Free energy of a sixteen-vertex model on the square lattice

Each edge of the infinite square lattice is empty (0) or carries a bond (1). A vertex has Boltzmann weight 1 with no bond, two bonds in line or three bonds; 3 with two bonds at a right angle; 2 with four bonds; and is otherwise forbidden. Bound κ = lim Z^(1/N), where Z sums these weights on a rectangle of N vertices, with the outgoing edges free. The free energy per vertex is −kT ln κ.

Bounds are rounded outwards (lower ones down, upper ones up), and the gaps between them come from the printed numbers.

Let λₙ and μₙ be the growth factors of Z per row on an open strip and on a cylinder, with rows of n vertices. Building Z column by column instead uses a matrix S that is symmetric, because the weights are mirror symmetric. Rayleigh's principle for S, with half of a strip as trial vector, gives κ^(n−m) ≥ λₙ/λₘ for even m < n, and tr Sⁿ gives κⁿ ≤ μₙ for even n (Calkin–Wilf).

Each growth factor is the top eigenvalue of a transfer matrix T, in which a row stands for the n edges that lead to the next. Rows equivalent under spatial symmetry form one class. Entry (i, j) sums the weights of all rows of class j that can follow one of class i. Rows that are forbidden, or that nothing can follow, are left out.

With no vertices a row is one free edge, so λ₀ = 2.
Strip of 1, on 0, 1: T = [2 7; 7 5], so λ₁ = (7 + √205)/2 ≈ 10.659.
Strip of 2, on 00, 01, 11: T = [2 14 25; 7 30 18; 25 36 13] has the characteristic factor x³ − 45x² − 895x + 7940, so λ₂ ≈ 58.060.
Cylinder of 2, joined both ways round, on 00, 01, 11: T = [2 2 19; 1 22 8; 19 16 7] has the characteristic factor x³ − 31x² − 279x + 7296, so μ₂ ≈ 32.711.
Strip of 3, on 000, 001, 010, 011, 101, 111: T = [2 14 7 50 25 88; 7 30 25 106 18 63; 7 50 5 36 88 65; 25 106 18 78 63 47; 25 36 88 126 13 45; 88 126 65 94 45 34] maps (20, 25, 25, 31, 31, 39) to (6322, 7816, 7894, 9804, 9664, 12170), so 9664/31 ≤ λ₃ ≤ 9804/31. Numerically, λ₃ ≈ 313.93.
Cylinder of 3, on 000, 001, 011, 111: T = [2 3 57 28; 1 41 44 35; 19 44 77 23; 28 105 69 18] maps (27, 34, 43, 54) to (4119, 5203, 6562, 8265), so 4119/27 ≤ μ₃ ≤ 8265/54. Numerically, μ₃ ≈ 152.82.
Strip of 4, on 0000, 0001, 0010, 0011, 0101, 0110, 0111, 1001, 1011, 1111: T = [2 14 14 50 50 25 176 25 176 313; 7 30 50 106 106 88 376 18 126 225; 7 50 30 106 106 18 128 88 378 227; 25 106 106 326 128 65 274 63 272 164; 25 106 106 128 326 63 272 63 272 162; 25 176 36 130 126 13 94 313 454 170; 88 376 128 274 272 47 204 225 326 123; 25 36 176 126 126 313 450 13 90 162; 88 126 378 272 272 227 326 45 196 117; 313 450 454 328 324 170 246 162 234 89] maps (13, 16, 16, 20, 20, 20, 25, 20, 25, 31) to (21977, 27256, 27418, 34091, 33939, 34327, 42631, 33799, 42205, 52972), so 42205/25 ≤ λ₄ ≤ 34327/20. Numerically, λ₄ ≈ 1701.6.
Cylinder of 4, on 0000, 0001, 0011, 0101, 0111, 1111: T = [2 4 76 38 112 199; 1 60 72 36 304 107; 19 72 276 70 260 86; 19 72 140 206 260 82; 28 304 260 130 272 61; 199 428 344 164 244 47] maps (13, 16, 20, 20, 25, 31) to (11339, 14050, 17485, 17361, 21719, 27152), so 17361/20 ≤ μ₄ ≤ 14050/16. Numerically, μ₄ ≈ 872.35.

Each eigenvalue lies between a Rayleigh quotient and the largest ratio (Tv)ᵢ/vᵢ of a positive vector (Collatz–Wielandt), and what follows uses those enclosures unrounded, or the exact values. The table skips some odd n, takes the best m, and gives the least gap so far in ln κ over the estimated entropy, Δ ≈ 1.02 per vertex.
n | m | κ ≥ | κ ≤ | gap/Δ | time
1 | 0 | 5.3294 | – | – | <0.01 s
2 | 0 | 5.3879 | 5.7194 | 5.9% | <0.01 s
3 | 2 | 5.4069 | – | 5.5% | <0.01 s
4 | 2 | 5.4136 | 5.4347 | 0.38% | <0.01 s
5 | 4 | 5.4158 | – | 0.34% | <0.01 s
6 | 4 | 5.4166 | 5.4184 | 0.033% | <0.01 s
8 | 6 | 5.41697 | 5.41714 | 0.0031% | <0.01 s
10 | 8 | 5.417017 | 5.417034 | 0.00031% | 0.01 s
12 | 10 | 5.4170221 | 5.4170238 | 3.1×10⁻⁵% | 0.04 s
14 | 12 | 5.41702263 | 5.41702280 | 3.1×10⁻⁶% | 0.1 s
16 | 14 | 5.417022685 | 5.417022703 | 3.3×10⁻⁷% | 0.6 s

Parity matters here: λ₂/λ₁ = 5.447 exceeds κ and μ₃^(1/3) = 5.346 is below κ.

Altogether 1.6895463444 ≤ ln κ ≤ 1.6895463478. With all weights raised to the powers 1 ∓ 0.0002, μ₁₆ gives κ ≤ 5.416292177 and κ ≤ 5.417753384. As ln κ is convex in that power, chords to κ ≥ 5.417022685 bound its slope, the mean log weight per vertex: 0.674316 ≤ ⟨ln w⟩ ≤ 0.674402. So the entropy has 1.015144 ≤ ln κ − ⟨ln w⟩ ≤ 1.015231.